Casimir bounds for spins 1 on a polyhedron of 6 triangles and 6 pentagons

All 14 sites have spin s = 1. H = Σ J Sᵢ·Sⱼ over 24 bonds:
J = 1 on the path 1–2–…–14, 1–7, 1–8, 2–14, 3–5, 4–11, 4–12, 5–7, 6–10, 8–13, 9–13, 12–14
Bound E₀, the lowest of its 4,782,969 energies, by splitting H into solvable pieces.

Bounds are rounded outwards (lower ones down, upper ones up). Gaps, the slack and its shares come from the printed numbers.

If H is a sum of pieces, E₀ is at least the sum of their lowest eigenvalues. S(A) sums the spins on the sites A, so S(A)² = Σ s(s+1) + 2Σ Sᵢ·Sⱼ. Two such spins of sizes a and b, coupled to c (written a ⊗ b → c), have S(A)·S(B) = [c(c+1) − a(a+1) − b(b+1)]/2. Images are under the 12 symmetries generated by (3 14)(4 12)(5 13)(6 9)(7 8), (1 3 14)(4 13 7)(5 12 8)(6 11 9) and (1 11)(2 10)(3 6)(4 7)(8 12)(9 14).

Minimizing each bond, E₀ ≥ −24×1×(1 + 1) = −48. That would need S₄·S(3,5,11,12) = −4×2 = −8, below its minimum −5.

A star is a site with some of its neighbours. A linear program shares the couplings among stars:
  0.5 S₄·S(3,5,11,12) ≥ −0.5×1×(4 + 1) = −2.5 [6 images]
  0.5 S₁·S(2,7,8) ≥ −0.5×1×(3 + 1) = −2 [6 images]
  0.5 S₂·S(1,3,14) ≥ −0.5×1×(3 + 1) = −2; likewise S₁₀·S(6,9,11)
Pairs in several pieces get their full J: 2×0.5 = 1 on 1–2, 1–7, 4–5 (and pairs equivalent by symmetry). So E₀ ≥ −6×2.5 − 6×2 − 2×2 = −31. No weights do better: ⟨Sᵢ·Sⱼ⟩ = −4/3 on 1–2, 1–7, 1–8, 2–3, 2–14, 3–4, 3–5, 4–11, 5–6, 6–7, 6–10, 8–9, 9–10, 9–13, 10–11, 11–12, 12–14, 13–14; −7/6 on 4–5, 4–12, 5–7, 7–8, 8–13, 12–13 obeys all such inequalities at this energy. But it makes S(1,7,8)² = 6 + 2×(−2×4/3 − 7/6) = −5/3, below its minimum 0.

Adding triangles:
  S₂·S(1,3,14) ≥ −1×(3 + 1) = −4; likewise S₁₀·S(6,9,11)
  0.5 S(1,7,8)² ≥ 0; likewise S(3,4,5)², S(4,11,12)², S(5,6,7)², S(8,9,13)² and S(12,13,14)²
Subtract the squares' s(s+1) terms, 9×2 = 18. So E₀ ≥ −2×4 − 18 = −26.

S(A)², S(B)² and S(A)·S(B) commute, so mixed pieces are solvable too, bonded or not:
  −(2/27) S(1,7)·S(2,3,13,14) + (1/54) S(1,7)² + (5/162) S(2,3,13,14)² is least at 2 ⊗ 2 → 4: −(2/27)×4 + (1/54)×6 + (5/162)×6 = 0 [12 images]
  −(2/81) S₂·S(1,4,5,7,8) + (1/162) S(1,4,5,7,8)² is least at 1 ⊗ 2 → 3: −(2/81)×2 + (1/162)×6 = −1/81 [12 images]
  (11/27) S₄·S(3,5,11,12) + (11/162) S(3,5,11,12)² is least at 1 ⊗ 3 → 2: (11/27)×(−4) + (11/162)×12 = −22/27 [6 images]
  (1/3) S₁·S(2,7,8) + (1/18) S(2,7,8)² is least at 1 ⊗ 3 → 2: (1/3)×(−4) + (1/18)×12 = −2/3 [6 images]
  (50/81) S₂·S(1,3,14) + (7/81) S(1,3,14)² is least at 1 ⊗ 3 → 2: (50/81)×(−4) + (7/81)×12 = −116/81 [2 images]
  −(11/81) S₁·S₆ ≥ −(11/81)×1×1 = −11/81; likewise S₁·S₉, S₃·S₆, S₃·S₁₁, S₉·S₁₄ and S₁₁·S₁₄
  −(1/27) S₄·S₇ ≥ −(1/27)×1×1 = −1/27; likewise S₄·S₁₃, S₅·S₈, S₅·S₁₂, S₇·S₁₃ and S₈·S₁₂
  −(4/81) S₄·S₈ ≥ −(4/81)×1×1 = −4/81; likewise S₅·S₁₃ and S₇·S₁₂
Pairs in several pieces get their full J: 50/81 + 1/3 + 4×5/81 − 2×2/81 − 2×2/27 = 1 on 1–2; 14/81 + 2×5/81 − 4×2/27 = 0 on 1–3; 5/81 + 1/81 − 2/27 = 0 on 1–4; 11/81 + 1/81 − 2×2/27 = 0 on 1–5; 11/81 − 11/81 = 0 on 1–6; 11/27 + 1/3 + 11/81 + 5/81 + 1/27 + 2×1/81 = 1 on 1–7; 1/9 + 5/81 − 4×2/81 − 2/27 = 0 on 2–4; 2×11/27 + 1/9 + 6×1/81 = 1 on 4–5; 11/81 + 4×1/81 − 1/27 − 2×2/27 = 0 on 4–7; 4×1/81 − 4/81 = 0 on 4–8 (and pairs equivalent by symmetry). Subtract the squares' s(s+1) terms, (49/9)×2 = 98/9. So E₀ ≥ −12×1/81 − 6×22/27 − 6×2/3 − 2×116/81 − 6×11/81 − 6×1/27 − 3×4/81 − 98/9 = −1942/81.

Any state's mean energy bounds E₀ from above. A collinear state with 2, 5, 8, 10, 12 down frustrates 1–7, 3–4, 4–11, 6–7, 9–13, 13–14 and gives −18×1 + 6×1 = −12. In a coupled state Sᵢ acts as gᵢS(A) (projection theorem), with g = 1 at first. Joining A to B adds the energy K times the product S(A)·S(B), where K = Σ J gᵢgⱼ over the bonds between them:
  Align S(1,3,6,9,11,14) to 6: g = 1/6.
  Align S(2,10) to 2: g = 1/2.
  Align S(4,7,13) to 3: g = 1/3.
  Align S(5,8,12) to 3: g = 1/3.
  S(4,7,13) with S(5,8,12), 3 ⊗ 3 → 3: product (12 − 12 − 12)/2 = −6, K = 6×1×(1/3)×(1/3) = 2/3, energy −4; g scales by 1/2 and 1/2.
  S(2,10) with S(4,5,7,8,12,13), 2 ⊗ 3 → 5: product (30 − 6 − 12)/2 = 6, K = 0, energy 0; g scales by (6 + 6)/30 = 2/5 and 3/5.
  S(1,3,6,9,11,14) with S(2,4,5,7,8,10,12,13), 6 ⊗ 5 → 1: product (2 − 42 − 30)/2 = −35, K = 6×1×(1/6)×(1/5) + 12×1×(1/10)×(1/6) = 0.4, energy −14.
So E₀ ≤ −4 − 14 = −18, with S = 1.

method | certified E₀ | relative gap to −20.319
24 bonds | ≥ −48.000 | 136%
+ 98 stars | ≥ −31.000 | 53%
+ 6 triangles | ≥ −26.000 | 28%
53 pieces as above | ≥ −23.976 | 18%
best mixed pieces found on pairs, ≤ 6 connected sites, stars or bicliques (<0.1 s) | ≥ −23.749 | 17%
SDP, ⟨O†O⟩ ≥ 0 for O linear in the spins (13 moments, <0.1 s) | ≥ −30.001 | 48%
SDP, O quadratic (412 moments, 0.4 s) | ≥ −21.358 | 5.1%
collinear | ≤ −12.000 | 41%
coupled | ≤ −18.000 | 11%
matrix-product state (80 multiplets kept, S = 1, 3 s) | ≤ −20.319 | 0

Uncertified ⟨Sᵢ·Sⱼ⟩, averaged over images, in the matrix-product state (coupled state in brackets): −1.250 (−1.167) on 1–2, −0.713 (−0.583) on 1–7, −0.710 (−0.667) on 4–5. The last split's slack, −20.319 + 23.976 = 3.657, divides among its pieces by how far their means in that state (from unrounded correlations) exceed their minima:
piece | mean | minimum | share with images
−(2/27) S(1,7)·S(2,3,13,14) + (1/54) S(1,7)² + (5/162) S(2,3,13,14)² | 0.115 | 0 | 38%
(11/27) S₄·S(3,5,11,12) + (11/162) S(3,5,11,12)² | −0.698 | −22/27 | 19%
(1/3) S₁·S(2,7,8) + (1/18) S(2,7,8)² | −0.55 | −2/3 | 19%
−(2/81) S₂·S(1,4,5,7,8) + (1/162) S(1,4,5,7,8)² | 0.014 | −1/81 | 9%
−(4/81) S₄·S₈ | 0.017 | −4/81 | 5%
−(11/81) S₁·S₆ | −0.107 | −11/81 | 5%
(50/81) S₂·S(1,3,14) + (7/81) S(1,3,14)² | −1.372 | −116/81 | 3%
−(1/27) S₄·S₇ | −0.026 | −1/27 | 2%